Two-dimensional H in a harmonic well and in an electric field of 1, odd in x: a moment bootstrap for the energy, and which identities to add

An electron moves in the xz plane at distance r from a nucleus of charge 1 fixed at the origin. A harmonic trap centred on the origin has frequency 1 along z and 0 across. An electric field of 1 is parallel to z. E is the lowest level that is odd in x. In atomic units
  H = −∇²/2 + V, with V = −1/r + z + z²/2.
A large variational calculation gives E ≈ −0.285760 (computed). The task is to prove a lower bound without a basis set.

The configurations are |z| ≤ r. The lowest state is unique and has no nodes beyond those that its symmetry forces, so it is χ times a function of r and z, where χ = x. As ∇²χ = 0, ∇²(χf) = χΔf, where Δf = ∇²f + 2∇χ·∇f/χ. Then
  |∇r|² = 1, |∇z|² = 1, ∇r·∇z = z/r, Δr = 3/r, Δz = 0.

Let ψ be the lowest state, ⟨X⟩ the mean of X with weight |ψ|², and g = ∇ ln(ψ/χ). For any function f, ⟨f(H − E)⟩ = 0, which after integrating by parts reads
  ⟨f|g|²/2 + f(V − E) − Δf/4⟩ = 0.
For any vector field Y, integrating by parts gives
  ⟨Y·g + div Y/2⟩ = 0,
where div includes the weight |χ|², so that div(h∇v) = ∇h·∇v + hΔv. Here Y and ∇f must stay bounded near the charges, have no jumps, and grow at most like a power, so that no boundary term is left. The bootstrap keeps a few of these identities, forgets that they come from a wave function, and allows any probability distribution of the configuration and of g that satisfies them. The bound is the lowest energy of any allowed distribution. An identity that this distribution already satisfies can't improve it alone. One that it violates may not either, if other distributions tie with it. To prove a bound, add the identities with multipliers, so that f and Y become sums, and κ multiplies the virial theorem, ⟨|g|²/2 − V′/2⟩ = 0, where V′ is the derivative of V with respect to a dilation, which multiplies each term by its degree in length. Completing the square in g gives
  ⟨f(V − E) − κV′/2 − Δf/4 + div Y/2 − |Y|²/(2(f + κ))⟩ ≤ 0, provided that f ≥ 0 and f + κ ≥ 0.
So if the function in these brackets is nowhere negative with E₀ in place of E, then (E − E₀)⟨f⟩ ≥ 0, and E ≥ E₀. “Proved” means that this was verified rigorously for all configurations by Bernstein subdivision. Proved bounds are rounded down, and the gaps and their percentages come from the bounds and E as printed. Limits are for ε → 0⁺, and a vanishing probability can still add to a mean that is large there. The distributions are rounded, so they meet even the kept identities only to within about 3% of their terms.

Each round scans a list of 28 simple identities for single additions, taking each f with its matching Y. It also looks for groups, by adding all the identities up to some degree and, if they gain, dropping the least useful in turn. It sets aside additions that gain too little, are numerically doubtful, or would bring more than 6 new identities or 17 in all. Of the rest it keeps the one with the largest estimate of ln(old gap/new gap)/(n + 1), even if another has a better bound. Here n is the number of identities added, and the gap is to the computed E. Any other additions shown are picked afterwards, and only if their bounds are worse and don't nearly tie. The tests on the distributions also come afterwards, and play no part in the choice.

Start with (1) and (2):
  (1) f = 1: ⟨|g|²⟩/2 − ⟨1/r⟩ + ⟨z⟩ + ⟨z²⟩/2 − E = 0.
  (2) Y = ∇r: ⟨∇r·g⟩ + 3⟨1/r⟩/2 = 0.
With f = 1 and Y = 0.67∇r, E ≥ −0.73 is proved, which leaves a gap of 0.44 to the computed E.
The allowed distribution with the lowest energy is about this one (computed), which no wave function has:
  probability 0.71 at r = 4.5, z = −1 (at 103° to +z), with g = −0.67∇r
  probability 0.29 at r = 1, z = −1 (along −z), with g = −0.67∇r

Round 1. Some of the candidate identities, tested on this distribution with E = −0.73:
  (3) The virial theorem, from ⟨[H, G]⟩ = 0 for the generator G of dilations: ⟨|g|²⟩/2 − ⟨1/r⟩/2 − ⟨z⟩/2 − ⟨z²⟩/2 = 0.
    Here the left side is 0.224 − 0.224 + 0.500 − 0.500 ≈ 0.000.
  (4) Y = ∇z: ⟨∇z·g⟩ = 0.
    Here the left side is 0.300.
  (5) Y = z∇z: ⟨z∇z·g⟩ + 1/2 = 0.
    Here the left side is −0.300 + 0.500 ≈ 0.200.
  (6) Y = z∇r: ⟨z∇r·g⟩ + 2⟨z/r⟩ = 0.
    Here the left side is 0.670 − 0.896 ≈ −0.226.
Adding identities to those kept so far would give (computed):
  (3): no gain (meaning under about 1% of what is left to gain)
  (4): no gain
  (5): E ≥ −0.71
  (4) and (5): E ≥ −0.45
  (6): no gain
Keep (4) and (5). With f = 1 and Y = 0.7∇r + (0.7 + 0.6z)∇z, E ≥ −0.453 is proved, which leaves a gap of 0.17.

Round 2. Some of the candidate identities:
  (7) f = z: ⟨z|g|²⟩/2 − ⟨z/r⟩ + ⟨z²⟩ + ⟨z³⟩/2 − E⟨z⟩ = 0.
  (8) f = z²: ⟨z²|g|²⟩/2 − 1/2 − ⟨z²/r⟩ + ⟨z³⟩ + ⟨z⁴⟩/2 − E⟨z²⟩ = 0.
  (9) Y = z²∇r: ⟨z²∇r·g⟩ + 5⟨z²/r⟩/2 = 0.
Adding identities to those kept so far would give (computed):
  (6): E ≥ −0.441
  (6) and (7): E ≥ −0.441
  (3): no gain
  (6), (7), (8) and (9): E ≥ −0.321
Keep (6), (7), (8) and (9). Leaving one of them out would give, for example (computed):
  (6), (7) and (8) alone: E ≥ −0.432
  (6), (7) and (9) alone: E ≥ −0.441
With f = 1 + 0.126z + 0.11z² and Y = (0.695 + 0.39z + 0.27z²)∇r + (0.908 + 0.81z)∇z, E ≥ −0.322 is proved, which leaves a gap of 0.036.

Round 3. Some of the candidate identities:
  (10) f = r: ⟨r|g|²⟩/2 − 3⟨1/r⟩/4 − 1 + ⟨rz⟩ + ⟨rz²⟩/2 − E⟨r⟩ = 0.
  (11) Y = r∇r: ⟨r∇r·g⟩ + 2 = 0.
  (12) Y = z²∇z: ⟨z²∇z·g⟩ + ⟨z⟩ = 0.
  (13) Y = z³∇z: ⟨z³∇z·g⟩ + 3⟨z²⟩/2 = 0.
Adding identities to those kept so far would give (computed):
  (10) and (11): no gain
  (12) and (13): E ≥ −0.314
  (13): E ≥ −0.319
  (3): E ≥ −0.319
  (12): no gain
Keep (12) and (13). With f = 1 + 0.02z + 0.05z² and Y = (0.6836 + 0.313z + 0.23z²)∇r + (0.872 + 0.676z − 0.13z² − 0.046z³)∇z, E ≥ −0.315 is proved, which leaves a gap of 0.029.
One more round was tried, but did not end in a better proved bound.

With 10 identities, the gap is 6.6% of the first one.